One electron on the bare nuclei of C₂H₇NS (SMILES NCCS)

The 11 nuclei of C₂H₇NS are fixed by this idealized Z-matrix, in bohr and degrees:
N1
C2 N1 2.75
C3 C2 2.9 N1 113
S4 C3 3.45 C2 112 N1 65
H5 N1 1.95 C2 109 C3 180
H6 N1 1.95 C2 110 C3 65
H7 C2 2.05 N1 109 H5 −60
H8 C2 2.05 N1 109 H5 60
H9 C3 2.05 C2 110 N1 −175
H10 C3 2.05 C2 110 N1 −60
H11 S4 2.55 C3 95 C2 −45
One nonrelativistic electron in ℝ³ has H = −½Δ − Σ Zᵢ/rᵢ in atomic units. We enclose the deepest levels of this ion, C₂H₇NS⁴¹⁺.

Bounds are rounded outwards (lower ones down, upper ones up). Percentages come from the printed numbers.

Near a nucleus Z, the other 10 attract by Φ + U₁ + U₂ + …, where the multipole Uₗ has the angular mean square (Mₗrˡ)²/(2l+1), so M₁ is the field. Its 1s level should be near e = −Z²/2 − Φ. Distances are shown rounded, but all sums use them unrounded.
S4: Φ = 7/6.13 + 6/5.27 + 6/3.45 + 1/7.84 + 1/6.95 + 1/5.50 + 1/7.05 + 1/4.52 + 1/4.62 + 1/2.55 ≈ 5.444, so e ≈ −133.444. The fields, 0.50 from C3, 0.22 from C2, 0.19 from N1, 0.15 from H11 and 6 more, combine to M₁ = 1.04; M₂ = 0.185 and M₃ = 0.053.

Cutting space into disjoint balls and their exterior, with Neumann conditions, lowers every level. For a nucleus alone in a ball of radius d, the slopes of hydrogen's regular s and p solutions at Zd give floors, in units of Z²: S (d = 1) has its first two levels above −0.501×256 and −0.126×256; N (d = 0.7) has no level under −0.508×49; C (d = 0.7) has no level under −0.522×36; H (d = 0.6) has no level under −2.557. In S4's ball the others attract by at most Σ Z/(distance − 1) ≈ 7/5.13 + 6/4.27 + 6/2.45 + 1/6.84 + 1/5.95 + 1/4.50 + 1/6.05 + 1/3.52 + 1/3.62 + 1/1.55, which rounds up to 7.2. The exterior's potential is harmonic, so it is lowest on some ball's surface. For each ball, here are that attraction, the floors under its first two levels, and the floor under the potential on its surface.
ball | others | first | second | surface
N1 | 10.3 | −35.2 | – | −20.3
C2 | 12.6 | −31.4 | – | −21.2
C3 | 13.1 | −31.9 | – | −21.7
S4 | 7.2 | −135.5 | −39.5 | −23.2
H11 (the worst H) | 13.9 | −16.5 | – | −15.6
So at most one level lies under ρ = −39.5, set by S4's second level, and the ground energy is at least −135.5, against −882 for the united atom. The balls tried give no ρ a full hartree above the 1s levels of C and N, so those aren't enclosed.

With that count, Temple's lower bound lies about σ²/(−39.5 − e) under the energy of a trial function with variance σ². A plain 1s has σ² ≈ M₁²/Z² + 9M₂²/2Z⁴ + 45M₃²/Z⁶. The factor 1 + Σ Uₗ(1/(lZ²) + r/((l+1)Z)), over l ≤ L, cancels those multipoles and gains about 9M₁²/4Z⁴ + 15M₂²/2Z⁶ + 525M₃²/8Z⁸.
S4: σ² ≈ 1.04²/256 + 0.185²/14564 + 0.053²/372827 ≈ 0.0042, and with every remainder bounded it is at most 0.0042, costing 0.0042/93.9 = 4.5×10⁻⁵. Polarizing gains 3.7×10⁻⁵ + 1.5×10⁻⁸ + 4.3×10⁻¹¹, and leaves σ² ≤ 2.6×10⁻⁶, 1.8×10⁻⁸, 9.8×10⁻⁹ for L = 1, 2, 3.

Temple's and Ritz's bounds take 0.1 s of interval arithmetic. The table has the level's enclosure without polarization, its widths before rounding as L grows, and the best enclosure.
level | near | L=0 | widths at L=1, 2, 3 | best | width/Φ
1 | S4 | [−133.444051, −133.444006] | 3×10⁻⁸, 2×10⁻¹⁰, 1×10⁻¹⁰ | [−133.444043005, −133.444043004] | 2×10⁻⁸%

To more digits S4's e is in [−133.4440063, −133.4440062], so level 1 lies between 3.67×10⁻⁵ and 3.69×10⁻⁵ below it. The balls' −135.5 was 1.5% too low.